Lower bounds from smaller clusters, for charges (+4, −1, −1, −2) of masses (∞, 3, 3, 1) in a plane

Four point charges move in a continuous plane, with H = Σ pᵢ²/2mᵢ + Σᵢ<ⱼ qᵢqⱼ/rᵢⱼ and ħ = 1. Particles 1 to 4 have charges +4, −1, −1, −2 and masses ∞, 3, 3, 1. E is the bottom of the spectrum, with identical particles symmetric in space. Labels such as 12 name groups of particles. Bound E by splitting H.

Bounds are rounded outwards (lower ones down, upper ones up). Gaps, and percentages of them, come from the printed numbers.

If H is split into pieces, E is at least the sum of their ground energies. An attraction −g/r with kinetic energy νk²/2, where the momentum k is conjugate to the separation, has the ground energy −2g²/ν. An isolated pair has ν = 1/mᵢ + 1/mⱼ:
attracting pairs | g | ν | energy alone
12, 13 | 4 | 1/3 | −96
14 | 8 | 1 | −128

Drop the repulsions (23, 24, 34) and divide each particle's kinetic energy equally among its attractions. Rounded down, the pairs get ν₁₂ = ν₁₃ = 1/3; ν₁₄ = 1, so E ≥ −2[2 × 16/(1/3) + 64/1] = −320.00. Letting each k mix in the other particles' momenta was found to gain under 2%.

A triple can also keep part of a repulsion. Each takes a positive part of the kinetic form, which fixes its three ν (rounded here, with their shares of the isolated values; the rest of each is spent in triples that lack that pair). Its energy is at least inf (hφ)/φ for its Hamiltonian h and any φ > 0 (Barta). Here log φ is a polynomial of 255 terms in compactified distances, and Bernstein expansions verify the infimum. With optimized shares:
123: potential −1.72/r₁₂ − 1.72/r₁₃ + 1/r₂₃, with ν₁₂ = 0.1415 (42%), ν₁₃ = 0.1415 (42%), ν₂₃ = 0.2590 (39%). Its pair 12 alone would have −41.81, and the triple is above −59.267.
124 (and likewise 134): potential −2.28/r₁₂ − 4/r₁₄ + 2/r₂₄, with ν₁₂ = 0.1914 (57%), ν₁₄ = 0.4995 (50%), ν₂₄ = 0.6506 (49%). Its pair 14 alone would have −64.06, and the triple is above −80.905.
So E ≥ −59.267 − 2 × 80.905 ≥ −221.08.

From above, 200 correlated Gaussians give E ≤ −217.85, in ball arithmetic. Relative to that energy:
pieces | E ≥ | gap | seconds
pairs, equal shares | −320.00 | 47% | –
triples | −221.08 | 1.5% | 50
Thus −221.08 ≤ E ≤ −217.85, from the row for triples. Triples close 97% of the gap that pairs leave.

The rest is uncertified. The triples' own trial energies add up to −219.81, so up to about 39% of their gap comes from bounding them, and the rest from the splitting. With the repulsions dropped, the best triples would give about −320. In the Gaussian state the repulsion is 21.7 (23) and 64.4 (24, 34), or 84% of the pairs' gap of 102.15. Each triple's mean in that state exceeds its bound. The last column is the loss, relative to |E|, of the best splitting without that triple and its copies.
triple | mean | excess, over all copies | loss without it
123 | −58.440 | 0.827 | 10%
124 (×2) | −79.709 | 2.392 | 34%

The relaxations' optimal ⟨1/r⟩, beside the Gaussian state's:
pairs | coupling | triples' optimum | Gaussians
12, 13 | −4 | 40 | 40.4
14 | −8 | 25 | 24.8
23 | +1 | 20 | 21.7
24, 34 | +2 | 15 | 16.1